The hyperfine ground state of a donor with 25 nuclei

A spin 1/2, S₁, has H = Σ A S₁·I (model values, MHz) with 1 × ²⁰⁹Bi (I = 9/2, A = 40), 6 × ²⁹Si (I = 1/2, A = 30), 6 × ²⁹Si (I = 1/2, A = 15) and 12 × ²⁹Si (I = 1/2, A = 2). Bound the lowest energy E₀.

Bounds are rounded outwards (lower ones down, upper ones up), term by term in the sums for δ. Errors come from the printed bounds.

E₀ is at least the sum of the minima of H's parts, and for spins a ≤ b a dot product lies between −a(b+1) and ab. Nucleus by nucleus, E₀ ≥ −40×(1/2)×(9/2 + 1) − 6×30×(1/2)×(1/2 + 1) − 6×15×(1/2)×(1/2 + 1) − 12×2×(1/2)×(1/2 + 1) = −330.5.

Call the groups' total spins S₂ to S₅. A star of bonds has no sign problem, so by Perron–Frobenius the ground state has each at its largest size, K = 9/2 for S₂, 6×1/2 = 3 for S₃, 6×1/2 = 3 for S₄ and 12×1/2 = 6 for S₅. Lieb–Mattis gives its total spin, S = |9/2 + 3 + 3 + 6 − 1/2| = 16. The collinear state gives E₀ ≤ −(1/2)×(40×9/2 + 30×3 + 15×3 + 2×6) = −163.5, and group by group E₀ ≥ −40×(1/2)×(9/2 + 1) − 30×(1/2)×(3 + 1) − 15×(1/2)×(3 + 1) − 2×(1/2)×(6 + 1) = −207.

Slice the couplings into nested layers, each with one coupling to a sum of spins S(…):
  10 S₁·S₂ ≥ −10×(1/2)×(9/2 + 1) = −27.5
  15 S₁·S(2,3) ≥ −15×(1/2)×(15/2 + 1) = −63.75
  13 S₁·S(2,3,4) ≥ −13×(1/2)×(21/2 + 1) = −74.75
  2 S₁·S(2,3,4,5) ≥ −2×(1/2)×(33/2 + 1) = −17.5
So E₀ ≥ −183.5.

For spin 1/2 and A > 0 the ground state has every group up and the central spin down, mixed with single flip-flops. Its energy is −ΣAK/2 − δ, where the secular equation reads δ = Σ A²K/(2ΣAK + 2δ − A). Here 2ΣAK = 654 and A²K = 40²×9/2 = 7200, 30²×3 = 2700, 15²×3 = 675, 2²×6 = 24. The right side falls with δ, so upper and lower bounds alternate, starting from half the largest A:
  δ ≤ 20 gives δ ≥ 7200/654 + 2700/664 + 675/679 + 24/692 ≥ 11 + 4.06 + 0.99 + 0.03 = 16.08
  δ ≥ 16.08 gives δ ≤ 7200/646.16 + 2700/656.16 + 675/671.16 + 24/684.16 ≤ 11.15 + 4.12 + 1.01 + 0.04 = 16.32
  δ ≤ 16.32 gives δ ≥ 7200/646.64 + 2700/656.64 + 675/671.64 + 24/684.64 ≥ 11.134 + 4.111 + 1.005 + 0.035 = 16.285
  δ ≥ 16.285 gives δ ≤ 7200/646.57 + 2700/656.57 + 675/671.57 + 24/684.57 ≤ 11.136 + 4.113 + 1.006 + 0.036 = 16.291
So E₀ ≥ −(654/4 + 16.291) = −179.791, and E₀ ≤ −179.785.

From above, couple spins of sizes a and b to c (a ⊗ b → c), step by step. In a coupled state Sᵢ acts as gᵢS(X) (projection theorem), with g = 1 at first. Joining X to Y adds the energy G times the product S(X)·S(Y), where G = Σ A gᵢgⱼ over the bonds between them:
  Align S(2,3,4) to 21/2: g = 2/7 for spin 3 and 3/7 for spin 9/2.
  S₁ with S(2,3,4), 1/2 ⊗ 21/2 → 10: product (110 − 0.75 − 120.75)/2 = −5.75, G = 40×(3/7) + 30×(2/7) + 15×(2/7) = 30, energy −172.5; g scales by (0.75 − 5.75)/110 = −1/22 and 23/22.
  S(1,2,3,4) with S₅, 10 ⊗ 6 → 16: product (272 − 110 − 42)/2 = 60, G = 2×(−1/22) = −1/11, energy −60/11.
So E₀ ≤ −172.5 − 60/11 = −3915/22, with S = 16.

Diagonalizing 5 states certifies −179.7880 ≤ E₀ ≤ −179.7879 MHz. Measured from the upper end, and relative to the 16.2879 that it gains below the collinear state, the errors are 925% for nuclei, 167% for groups, 23% for layers, 0.019% for δ's lower bound on E₀ and 11% for the coupled state. At total Sᶻ = 16, ⟨Sᶻ⟩ ≈ −0.452 for S₁, 4.467 for S₂, 2.988 for S₃, 2.997 for S₄ and 6.000 for S₅.